Ground state of 3 logarithmic charges on the half-line x > −2 beside 2 fixed charges

3 classical unit charges move on the half-line x > −2, with the pair energy −ln|x − x′|. Each also has the energy U(x) = x − 3 ln|x + 2| − 3 ln|x|, from a uniform field, a charge 3 fixed at −2 and a charge 3 fixed at 0. Find the lowest energy E₀, and how many charges lie on each side of 0.

Bounds, including the cost of any other n, are rounded outwards (lower ones down, upper ones up). Gaps come from the printed bounds.

With the order fixed, and the number n of charges left of 0, every term is convex, so the energy lies above its tangent plane and a stationary point is that sector's minimum. Following Stieltjes, let y = Π(x − x_i). The force on x_i from the other mobile charges is y″/(2y′), and must equal U′ = 1 − 3/(x + 2) − 3/x. So (x² + 2x)y″ + (−2x² + 8x + 12)y′ vanishes at all 3 zeros of y, and is a multiple of y. The leading power fixes the factor as −6x + λ, with λ still free.

Moving −6xy to the left leaves a tridiagonal eigenvalue problem for λ:
1 ↦ 6x
x ↦ 4x² + 8x + 12
x² ↦ 2x³ + 18x² + 28x
x³ ↦ 30x³ + 48x²
The leading minors of λ minus this matrix, by the three-term recursion, are
λ
λ² − 8λ − 72
λ³ − 26λ² − 40λ + 1296
λ⁴ − 56λ³ + 644λ² + 3264λ − 31968

The last has 4 real roots. Each gives a y with a different n, as isolating its zeros in interval arithmetic shows, so every sector is covered. Σx and E use the unrounded zeros.
λ | Σx | zeros | n | E, at least
−7.106 | 18.553 | 3.162, 5.841, 9.55 | 0 | −19.557699
6 | 12 | −1.203, 4.68, 8.524 | 1 | −17.0832
20.461 | 4.769 | −1.413, −0.878, 7.06 | 2 | −10.6830
36.645 | −3.322 | −1.538, −1.123, −0.661 | 3 | −0.1020
Each sector attains its E, so −19.557699 ≤ E₀ ≤ −19.557698, with n = 0. Any other n costs at least 2.4 more. For n = 0, y ≈ x³ − 18.55x² + 104.4x − 176.4.

Cluster bounds, for comparison. Averaging over all subsets of m charges, E is 6/(m(m − 1)) times the mean energy of a subset in the weaker field tU, with t = (m − 1)/2. The same equation gives a subset's minimum. The last column is the gap per pair, relative to the unit coupling.
m | t | best positions | minimum | factor | lower bound | gap
2 | 1/2 | 3.562, 8.804 | −6.78581 | 3 | −20.358 | 27%